Deep tunnelling of CD₃ in methyl benzoate

The CD₃ group of methyl benzoate (SMILES COC(=O)c1ccccc1), with the dihedrals O(terminal)–C–C–C near 0° and O–C–O–C near 0°, turns about its C–O bond. In cm⁻¹, on 2π-periodic functions,

H = −2.71 d²/dφ² + V, V = 442(1 − cos 3φ)/2 + 18(1 − cos 6φ)/2.

V was fitted to MP2/def2-TZVP energies along a relaxed scan, and F = 2.71 comes from the reduced moment of inertia; the rounded numbers define H.

The ground state, of energy E₀, has period 2π/3. The lowest level whose state gains a phase exp(2πi/3) over that angle lies higher by δ. Bound δ without subtracting two energies. All claims are about this model, not about experiment.

Bounds on E₀, δ and the integrals M and R are rounded outwards (lower ones down, upper ones up), but the tabulated q± and ψ± to the nearest. Ratios, percentages and bounds on δ come from the printed numbers.

Put θ = 3φ, let ψ be the ground state, and write M = ∫ψ² dθ and R = ∫ψ⁻² dθ over one period. Write the other state as fψ, with f(θ + 2π) = exp(2πi/3)f(θ). Then δ = min 24.39∫ψ²|f′|²/∫ψ²|f|². Over any period f changes by √3|f|, so by Cauchy–Schwarz 3|f|² ≤ R∫ψ²|f′|², and δ ≥ 73.17/(MR). Since 4·18 < 442, V rises all the way from θ = 0 to π, and ψ falls. Now try f = 1 + (exp(2πi/3) − 1)t, with t(θ) = R⁻¹∫₀^θ ψ⁻². It has |f|² = 1 − 3t(1 − t), and ψ²t ≤ θ/R up to π, so ∫ψ²|f|² ≥ M − 3π²/R and δ ≤ 73.17/(MR − 3π²).

A rough E₀ is enough. With c = cos θ, exp(2.15c) has local energy 126.2572 − 168.5615c + 94.74277c² ≥ 51.2, which is Barta's lower bound. The state cos^8(θ/2) has ⟨c⟩ = 8/9 and energy 24.39·8²/60 + 442/18 + 18·17/(9·10) ≈ 26.02 + 24.56 + 3.40. So 51.2 ≤ E₀ ≤ 54.

Start at the barrier top with ψ = 1, ψ′ = 0, and follow ψ″ = qψ, q = (V − E₀)/24.39, into the well. By Sturm's comparison a larger q makes ψ larger. On 8 steps of 22.5°, use q₊ = (max V − 51.2)/24.39 or q₋ = (min V − 54)/24.39, with values of ψ± at each step's end:

θ | V | q₋ | q₊ | ψ₋ | ψ₊
180° to 157.5° | 442.0 to 427.8 | 15.33 | 16.02 | 2.43 | 2.51
157.5° to 135° | 427.8 to 386.3 | 13.62 | 15.44 | 10.2 | 11.4
135° to 112.5° | 386.3 to 320.9 | 10.94 | 13.74 | 39.4 | 50.1
112.5° to 90° | 320.9 to 239.0 | 7.585 | 11.06 | 127 | 195
90° to 67.5° | 239.0 to 151.8 | 4.009 | 7.700 | 324 | 634
67.5° to 45° | 151.8 to 73.7 | 0.8089 | 4.124 | 623 | 1630
45° to 22.5° | 73.7 to 19.5 | −1.416 | 0.9237 | 875 | 3170
22.5° to 0° | 19.5 to 0.0 | −2.214 | −1.301 | held | 4530

The first entries are cosh(3.915π/8) and cosh(4.003π/8). ψ₋ is held constant from the step on which it would turn down, since the true ψ keeps rising. Integrating exactly, M ≤ 2∫ψ₊² ≤ 1.79×10⁷ and R ≤ 2∫ψ₋⁻² ≤ 0.513, which already proves δ ≥ 7.96×10⁻⁶ cm⁻¹. The table refines the steps, and its starred rows use 53.792 ≤ E₀ ≤ 53.793, from 11 plane waves and a Schur complement.

steps | M | R | δ | upper/lower | time
8 | [1280000, 1.79×10⁷] | [0.500, 0.513] | [7.96×10⁻⁶, 0.000115] | 14 | 1 ms
20 | [2940000, 8950000] | [0.5007, 0.5053] | [1.61×10⁻⁵, 4.98×10⁻⁵] | 3.1 | 2 ms
100 | [4440000, 6080000] | [0.5013, 0.5037] | [2.38×10⁻⁵, 3.29×10⁻⁵] | 1.38 | 7 ms
500 | [4810000, 5620000] | [0.5015, 0.5035] | [2.58×10⁻⁵, 3.04×10⁻⁵] | 1.18 | 30 ms
2500 | [4890000, 5530000] | [0.5015, 0.5034] | [2.62×10⁻⁵, 2.99×10⁻⁵] | 1.14 | 200 ms
2500* | [4934000, 4975000] | [0.503241, 0.503262] | [2.922×10⁻⁵, 2.947×10⁻⁵] | 1.0086 | 200 ms
20000* | [4951700, 4956900] | [0.5032502, 0.5032534] | [2.9331×10⁻⁵, 2.9363×10⁻⁵] | 1.0011 | 1.2 s

At 2500 steps the rough E₀ accounts for 93% of ln(upper/lower). In the end E₀ is known to 0.001 cm⁻¹ and δ to 3.2×10⁻⁸, or 0.11% of itself; subtraction would need both levels to 10 digits (uncertified, it gives 2.9347×10⁻⁵). Half a tunnelling period of the CD₃ group in methyl benzoate is about 5.7×10⁻⁷ s. Mathieu's deep-well formula 146.34·√(2/π)·s^(3/4)·exp(−4√s), with s = 442/24.39 ≈ 18.1222 and the term 18(1 − cos 6φ)/2 ignored, gives 4.13×10⁻⁵, or 1.41 times the lower bound.

Gaps and ratios use the printed bounds unless stated. Intermediate decimals and uncertified values are each rounded from full precision. The final bounds are the row with 20000 steps, and the worked staircase is the first row.